Delsarte–Yudin and Cohn–Woo three-point bounds for 26 particles on the sphere S¹⁰ with the Yukawa repulsion exp(−r)/r

N = 26 classical particles lie on the unit sphere in ℝ¹¹, and r is the chord between two. The energy E sums exp(−r)/r over all 325 pairs, and E₀ is its minimum.

Bounds are rounded outwards (lower ones down, upper ones up). The percentages that pairs and triples leave or close come from the printed bounds.

Write exp(−r)/r as f(t), with t = x·y = 1 − r²/2. The zonal polynomials of S¹⁰ are P₁ = t, P₂ = (11t² − 1)/10, P₃ = (13t³ − 3t)/10, P₄ = (65t⁴ − 26t² + 1)/40, … By the addition theorem, each structure factor S_k = 1 + (1/13) Σ_pairs P_k(t) is a sum of squares. For h = Σ c_k P_k,
E = 338 c₀ − 13 h(1) + Σ_pairs (f − h) + 13 Σ_(k≥1) c_k S_k,
so E₀ ≥ 338 c₀ − 13 h(1) if h ≤ f and c₁, c₂, … ≥ 0.

Where should h touch f? The uniform moments are ⟨t^j⟩ = 0, 1/11, 0, 3/143, … If S₁ to S_m vanished, a particle's 25 partners would have Σ t^j = 26⟨t^j⟩ − 1 = −1, 15/11, −1, −5/11, … up to j = m. Rule m, the Gauss or Radau quadrature for these sums, puts w partners at each root t of a polynomial. As f's derivatives are nonnegative, its Hermite interpolant there is an h ≤ f. Each has c_k ≥ 0, and proves E₀ ≥ 13 Σ w f. The last column is the rule's own 1 + Σ w P_(m+1)(t), which no real configuration can make negative. All entries are calculated from the unrounded t and w.
m | polynomial | t (w) | f(t) | lower bound | S_(m+1)
1 | 25t + 1 | −1/25 (25) | 0.1639 | 53.27 | −1.5
2 | (t + 1)(66t − 1) | −1 (1.36), 0.015 (23.64) | 0.06767, 0.1751 | 55.010 | −0.47
3 | 77t² + 55t − 2 | −0.749 (2.38), 0.035 (22.62) | 0.08238, 0.1794 | 55.286 | 2.0
At m = 4, the rule has a root outside (−1, 1). Rule 3 has S₅ = 0.93, S₆ = 0.83, S₇ = 1.0, S₈ = 1.0, S₉ = 1.1, and nothing negative up to k = 16, so by duality those degrees add nothing.

For an explicit h of degree 3, round the nodes to −0.7, −0.7, 0, 0 (doubled where h is tangent). Calculated unrounded and shown to 5 decimals, f's divided differences are
order 0: 0.08579, 0.08579, 0.17191, 0.17191
order 1: 0.07176, 0.12302, 0.20751
order 2: 0.07323, 0.1207
order 3: 0.06782
h = 0.08579 + 0.07176(t + 0.7) + 0.07323(t + 0.7)² + 0.06782(t + 0.7)²t
= 0.17191 + 0.20751t + 0.16818t² + 0.06782t³
= 0.1872 + 0.22316 P₁ + 0.15289 P₂ + 0.05217 P₃.
Here f − h = (t + 0.7)²t² f⁽⁴⁾(ξ)/24 ≥ 0, h(1) = 0.6154 and E₀ ≥ 55.27.

Could real particles follow rule 3? Call its shells A, B. The polynomials ℓ_a = Σ ℓ_ak P_k that are 1 on shell a and 0 on the others are 0.0443 − 1.2761 P₁, 0.9557 + 1.2761 P₁. Sums of their products would be uniform averages, so a pair in shell c, at t, would carry 26 Σ ℓ_ak ℓ_bk P_k(t)/n_k − ℓ_a(1)δ_bc − ℓ_b(1)δ_ac triangles with the other sides a and b, where n_k = 1, 11 counts harmonics. The table uses the unrounded t and ℓ.
ab on c | Gram determinant | count
AA on A | −1.523 | −0.368
AB on A | −0.084 | 1.751
BB on A | 0.435 | 20.867
AA on B | −0.084 | 0.184
AB on B | 0.435 | 2.198
BB on B | 0.996 | 19.419
The count is negative for AA on A. The count is positive, although a negative determinant forbids the triangle, for AB on A and AA on B. About one particle, each of its B partners would see others at azimuthal cosines −0.751 (×2.198), 0.034 (×19.419), so (from the unrounded values) their structure factors on S⁹ would start 0, 0, 0.09, 1.92, 0.98, 0.78.

For three distinct particles x, y, z let u = x·y, v = x·z, p = y·z − uv and q = (1 − u²)(1 − v²). The zonal polynomials of the azimuths about x become Q₀ = 1, Q₁ = p, Q₂ = (10p² − q)/9, Q₃ = (4p³ − pq)/3, Q₄ = (56p⁴ − 24p²q + q²)/33, Q₅ = (224p⁵ − 140p³q + 15pq²)/99, … Averaged over triples, M_k[i, j] = 24⟨u^i v^j Q_k⟩ + ⟨u^(i+j) (1 − u²)^k⟩ is positive semidefinite, by the same addition theorem, and the Gram determinant requires q ≥ p². A semidefinite program adds this up to total degree D, and interval arithmetic verifies its bound.
D | moments | nearest shells t (w) with w > 0.06, uncertified | lower bound | seconds
6 | 22 | −1 (0.4), −0.67 (2.1), 0.03 (21.6), 0.2 (1) | 55.327 | 0.2
8 | 40 | −0.84 (1.6), −0.14 (5.7), 0.06 (17.6), 0.46 (0.1) | 55.4178 | 0.5
10 | 66 | −1 (0.4), −0.78 (1.2), −0.4 (0.5), −0.02 (17.5), 0.16 (5.4) | 55.4355 | 0.8
12 | 101 | …, −0.95 (0.3), −0.72 (1.1), −0.13 (3.6), 0.02 (17.4), 0.23 (2.3) | 55.4471 | 3.7
14 | 146 | …, −0.75 (1.3), −0.31 (0.4), −0.002 (20), 0.15 (1.2), 0.26 (1.6) | 55.4495 | 12
16 | 203 | …, −0.45 (0.2), −0.1 (2.2), 0.01 (18.8), 0.24 (1.9), 0.3 (0.2) | 55.4500 | 29

The best of 1000 numerical descents has, numerically, 2 kinds of site (16 + 10). Its pairs lie at t = −1 (×8), −0.809 (×10), −1/7 (×56), 0 (×185), 1/7 (×56), 0.309 (×10), where f = 0.06767, 0.07847, 0.1458, 0.1719, 0.2062, 0.2625 (at the unrounded t). Its verified energy gives 55.4500 ≤ E₀ ≤ 55.4706. Random positions average 63.451, so the correlation energy (the amount that the upper bound saves) is 7.980. Pairs alone leave 2.3% of the correlation energy. Triples close 22.2% of that at D = 6, 71.4% at D = 8, 81.0% at D = 10, 87.3% at D = 12, 88.6% at D = 14 and 88.8% at D = 16, leaving 0.26%.

At D = 8 the gain over pairs (uncertified) falls to 58% without M₀, 26% without M₁ and 61% without M₂. It stays above 95% without any one of q ≥ p², M₃ and M₄. At D = 16, S₁ to S₅ are 0, 0.0062, 0.020, 2.2, 0.48 in the relaxed optimum (where 0 means under 10⁻⁴) and 0, 0.0049, 0, 2.3, 0.26 in the trial. On the trial, the certificate's slack comes from M₂ (52%), penalized triangles (22%), M₃ (20%) and smaller terms (6%). No pair's slack can exceed the gap, so interval bounds on it show that a ground state has every r ≥ 0.41.